Two qubits with ZZ coupling, and one mode with anisotropic coupling

With Pauli matrices X, Y, Z and an untruncated oscillator a, in units of a's quantum,
H = 0.5(Z₁ + Z₂) + 0.25Z₁Z₂ + a†a + [(0.8(X₁ + X₂) − 0.4i(Y₁ + Y₂))a† + h.c.].
Bound the ground energy E from below, by sums of squares and by constraints on the ground state's moments.

Bounds are rounded outwards (lower ones down, upper ones up). Gaps and percentages come from the printed numbers, unless stated otherwise.

H is real and commutes with Z₁Z₂(−1)^(a†a) and the relabelling (2 → 1, 1 → 2). A Ritz state with up to 16 quanta gives E ≤ −2.69097, which is S ≈ 1.94 below the uncoupled level at −0.750. Dropping the square A†A with A = 0.8(X₁ + X₂) − 0.4i(Y₁ + Y₂) + a leaves −1.6 − 0.14(Z₁ + Z₂) − 1.28X₁X₂ − 0.32Y₁Y₂ + 0.25Z₁Z₂, so E ≥ −3.4500, a gap of 0.39 S.

Any other squares A†A may be dropped too, if what remains acts on the qubits alone. Letting A combine a, a† and qubit operators of the same symmetry gives −2.8519, closing 79% of that gap. Further terms in A, the best pair first, with the runners-up in brackets:
Z₁Z₂a and Z₁Z₂a†: −2.7107, 97% closed (in their place, the pair with Y₁Y₂a would reach about −2.7159 and that with X₁X₂a −2.8389).

Rounded, such a certificate is H = R + Σ Qᵢⱼvᵢ†vⱼ, with Q positive semidefinite and given by its lower triangle:
v = (X₁ + X₂, i(Y₁ + Y₂), X₁Z₂ + Z₁X₂, i(Y₁Z₂ + Z₁Y₂), a, a†, Z₁Z₂a, Z₁Z₂a†),
Q = [0.328; −0.092, 0.19; 0.031, −0.175, 0.19; −0.045, 0.031, −0.092, 0.328; 0.387, −0.141, 0.059, −0.013, 0.473; 0.013, 0.059, −0.059, −0.013, 0, 0.027; −0.013, 0.059, −0.141, 0.387, 0.026, 0, 0.473; −0.013, −0.059, 0.059, 0.013, 0, −0.026, 0, 0.027].
Expanding reproduces H's terms with oscillators, here up to adjoints and relabelling:
X₁a: 0.387 + 0.013 + 0.387 + 0.013 = 0.8
iY₁a: 0.141 + 0.059 + 0.141 + 0.059 = 0.4
a†a: 0.473 + 0.027 + 0.473 + 0.027 = 1
X₁Z₂a: 0.059 − 0.059 + 0.059 − 0.059 = 0
iY₁Z₂a: 0.013 − 0.013 + 0.013 − 0.013 = 0
Z₁Z₂a†a: 2·0.026 − 2·0.026 = 0
What remains is R = −2.126 + 0.008(Z₁ + Z₂) − 0.612X₁X₂ − 0.58Y₁Y₂ − 0.578Z₁Z₂, whose lowest eigenvalue gives E ≥ −2.74. This short version closes 94% of the first gap.

Allowing every A that is linear in the oscillator is the same as minimizing ⟨H⟩ over moments of degree 2 with all ⟨A†A⟩ ≥ 0, and gives −2.7107. An eigenstate also has ⟨[H, O]⟩ = 0, which that optimum violates. Of the most violated cases, these four gain most, with shares from unrounded bounds:
[H, X₁a] = −0.8 − 0.4Z₁ − 0.8X₁X₂ + 0.4iX₁Y₂ − X₁a + iY₁a + 0.5iY₁Z₂a + 0.8(Z₁a² − Z₁a†a) has the mean 0.14. Imposed alone, it closes 37% of what is left.
[H, X₁Z₂a] = −0.8Z₂ + 0.4(X₁X₂ − Z₁Z₂) − 0.8iX₁Y₂ + 0.5iY₁a − X₁Z₂a + iY₁Z₂a − 0.8(X₁X₂a² − X₁X₂a†a − Z₁Z₂a² + Z₁Z₂a†a) − 1.6i(X₁Y₂a² + X₁Y₂a†a) has the mean −0.031. Imposed alone, it closes 2.4% of what is left.
[H, iY₁Z₂a] = −0.4Z₂ + 0.4iY₁X₂ + 0.8(Y₁Y₂ − Z₁Z₂) + 0.5X₁a + X₁Z₂a − iY₁Z₂a − 0.8i(Y₁X₂a² − Y₁X₂a†a) + 1.6(Y₁Y₂a² + Y₁Y₂a†a − Z₁Z₂a² − Z₁Z₂a†a) has the mean 0.14. Imposed alone, it closes under 1% of what is left.
[H, iY₁a] = −0.4 − 0.8Z₁ − 0.8iY₁X₂ − 0.4Y₁Y₂ + X₁a − iY₁a + 0.5X₁Z₂a − 1.6(Z₁a² + Z₁a†a) has the mean −0.031. Imposed alone, it closes under 1% of what is left.
A ground state has ⟨O†[H, O]⟩ ≥ 0 as well, since O cannot lower its energy. One case limits the fourth moment:
O = a²: ⟨1.6(X₁a†²a + X₂a†²a) − 0.8i(Y₁a†²a + Y₂a†²a) + 2a†²a²⟩ ≤ 0.

In the table O runs over the products whose commutator fits the degree, and ⟨Oᵢ†[H, Oⱼ]⟩ is a positive matrix.
constraints | moments | lower bound | gap/S | time
degree 2: squares | 19 | −2.7107 | 0.010 | 10 ms
and [H, O] | 19 | −2.6998 | 0.0046 | 10 ms
and O†[H, O] | 19 | −2.6998 | 0.0046 | 30 ms
degree 4: squares alone | 44 | −2.7107 | 0.010 | 30 ms
and O†[H, O] for O = a² | 44 | −2.6924 | 7.4e-4 | 20 ms
and [H, O] | 44 | −2.69183 | 4.4e-4 | 30 ms
and O†[H, O] | 44 | −2.69157* | 3.1e-4 | 90 ms
*Proved, but the solver was too inaccurate to tell whether these constraints give more.
Squares of degree 4 alone gain nothing, as their quartic terms cannot cancel. The solver's residuals are bounded with the ground state's ‖aᵏψ‖ ≤ 2.4ᵏ, which follows from taking those powers for O. Maximizing ⟨H⟩ under the last row's constraints gives E ≤ −2.6880 with no trial state.

With ⟨H⟩ held below the Ritz bound, the sixth row encloses these moments of the equal mixture of ground states:
moment | first row's optimum (uncertified) | proved
⟨Z₁⟩ | −0.187 | [−0.145, −0.139]
⟨Z₁Z₂⟩ | −0.109 | [−0.039, −0.033]
⟨X₁a⟩ | −1.507 | [−1.53, −1.51]
⟨iY₁a⟩ | −0.034 | [−0.080, −0.069]
⟨a²⟩ | 2.384 | [2.36, 2.39]
⟨a†a⟩ | 2.381 | [2.43, 2.47]